Where the heavier nuclei go in LiH₄⁶⁺ as a piece of the body-centred cubic lattice

Sites 1–5 are fixed at (0,1,0), (1,0,1), (2,1,0), (2,1,2) and (3,2,1), in units of 1.6/√3. Arrangement I has Li on 1; II has Li on 2; III has Li on 3; IV has Li on 4; V has Li on 5. The other sites hold protons. An electron in ℝ³ has H = −½Δ − Σ Zᵢ/rᵢ in atomic units, Zᵢ being the 5 charges and rᵢ its distances to them. How do I, II, III, IV and V rank by the ground energy E, and by E + U with the nuclear repulsion U?

Bounds are rounded outwards (lower ones down, upper ones up). Differences and the percentage come from the printed bounds.

First, each one's point group, its repulsion, and the upper bound from an atomic orbital exp(−Zᵢrᵢ) on the best site:
I (C₁): U = 7/1.6 + 4/√(10.24/3) + 4/√(20.48/3) + 3/√(28.16/3) is in [9.05018, 9.05019]. Site 1 feels the potential 1/1.6 + 1/1.85 + 1/2.61 + 1/3.06 ≈ 1.88, and gives E ≤ −6.37.
II (C₁): U = 11/1.6 + 2/√(10.24/3) + 4/√(20.48/3) + 1/√(28.16/3) is in [9.81485, 9.81486]. Site 2 feels the potential 3/1.6 + 1/2.61 ≈ 2.26, and gives E ≤ −6.75.
III (C₁): U = 9/1.6 + 6/√(10.24/3) + 2/√(20.48/3) + 1/√(28.16/3) is in [9.96445, 9.96446]. Site 3 feels the potential 2/1.6 + 2/1.85 ≈ 2.33, and gives E ≤ −6.83.
IV (C₁): U = 9/1.6 + 4/√(10.24/3) + 4/√(20.48/3) + 1/√(28.16/3) is in [9.64739, 9.64740]. Site 4 feels the potential 2/1.6 + 1/1.85 + 1/2.61 ≈ 2.17, and gives E ≤ −6.67.
V (C₁): U = 9/1.6 + 2/√(10.24/3) + 4/√(20.48/3) + 3/√(28.16/3) is in [9.21764, 9.21765]. Site 5 feels the potential 2/1.6 + 1/2.61 + 1/3.06 ≈ 1.96, and gives E ≤ −6.45.

By Lieb's monotonicity theorem, E can't fall if none of the 10 distances shrinks. No matching of equal nuclei does that for any two of I, II, III, IV and V.

Write E = −k²/2. Relative to −½Δ + k²/2, each k/rᵢ has the eigenvalue 1/n on the nth shell of Sturmians (hydrogen orbitals with exponent k) about its site. Raising these to 1/(N+1) past shell N can only strengthen the attraction, and dropping them only weaken it, so finite matrices enclose E (Birman–Schwinger). The table has these enclosures, and how many of the 10 pairs they order.
N | I | II | III | IV | V | by E | by E+U | time
2 | [−9.40, −4.62] | [−9.40, −4.75] | [−9.40, −4.73] | [−9.40, −4.70] | [−9.40, −4.67] | 0 | 0 | 0.1 s
4 | [−7.34, −5.36] | [−7.47, −5.89] | [−7.46, −5.98] | [−7.43, −5.76] | [−7.39, −5.48] | 0 | 0 | 0.3 s
6 | [−6.77, −5.87] | [−7.04, −6.40] | [−7.08, −6.53] | [−6.97, −6.30] | [−6.84, −5.97] | 0 | 0 | 0.8 s
9 | [−6.54, −6.19] | [−6.88, −6.64] | [−6.94, −6.73] | [−6.80, −6.55] | [−6.62, −6.29] | 5 | 4 | 8.7 s

N = 9 leaves open I/V, II/III, II/IV, III/IV, IV/V in E, and I/IV, I/V, II/III, II/IV, III/IV, IV/V in E + U. The ground state is invariant under its point group, and the same shells give a floor ρ under the second invariant level. So an invariant Gaussian trial function with variance σ² has Temple's E ≥ ⟨H⟩ − σ²/(ρ − ⟨H⟩).
I: 565 functions (19 s) give E ≤ ⟨H⟩ ≤ −6.398155 and σ² ≤ 0.000477; with ρ = −4.08, E(I) ≥ −6.398155 − 0.000477/2.318155 ≥ −6.39837.
II: 565 functions (21 s) give E ≤ ⟨H⟩ ≤ −6.780775 and σ² ≤ 0.000543; with ρ = −4.06, E(II) ≥ −6.780775 − 0.000543/2.720775 ≥ −6.78098.
III: 565 functions (15 s) give E ≤ ⟨H⟩ ≤ −6.851946 and σ² ≤ 0.000518; with ρ = −4.03, E(III) ≥ −6.851946 − 0.000518/2.821946 ≥ −6.85213.
IV: 565 functions (15 s) give E ≤ ⟨H⟩ ≤ −6.696803 and σ² ≤ 0.000517; with ρ = −4.08, E(IV) ≥ −6.696803 − 0.000517/2.616803 ≥ −6.69701.
V: 565 functions (14 s) give E ≤ ⟨H⟩ ≤ −6.484176 and σ² ≤ 0.000517; with ρ = −4.08, E(V) ≥ −6.484176 − 0.000517/2.404176 ≥ −6.48440.

With the best bounds above, the differences in E are II − III in [0.07096, 0.07136], IV − II in [0.08376, 0.08418], V − IV in [0.21240, 0.21284] and I − V in [0.08580, 0.08625]. So III < II < IV < V < I. The widest enclosure is 0.049% of the least difference between III and I, 0.453576. The differences in E + U are V − I in [0.08120, 0.08167], IV − V in [0.21690, 0.21736], II − IV in [0.08327, 0.08371] and III − II in [0.07823, 0.07865]. So I < V < IV < II < III.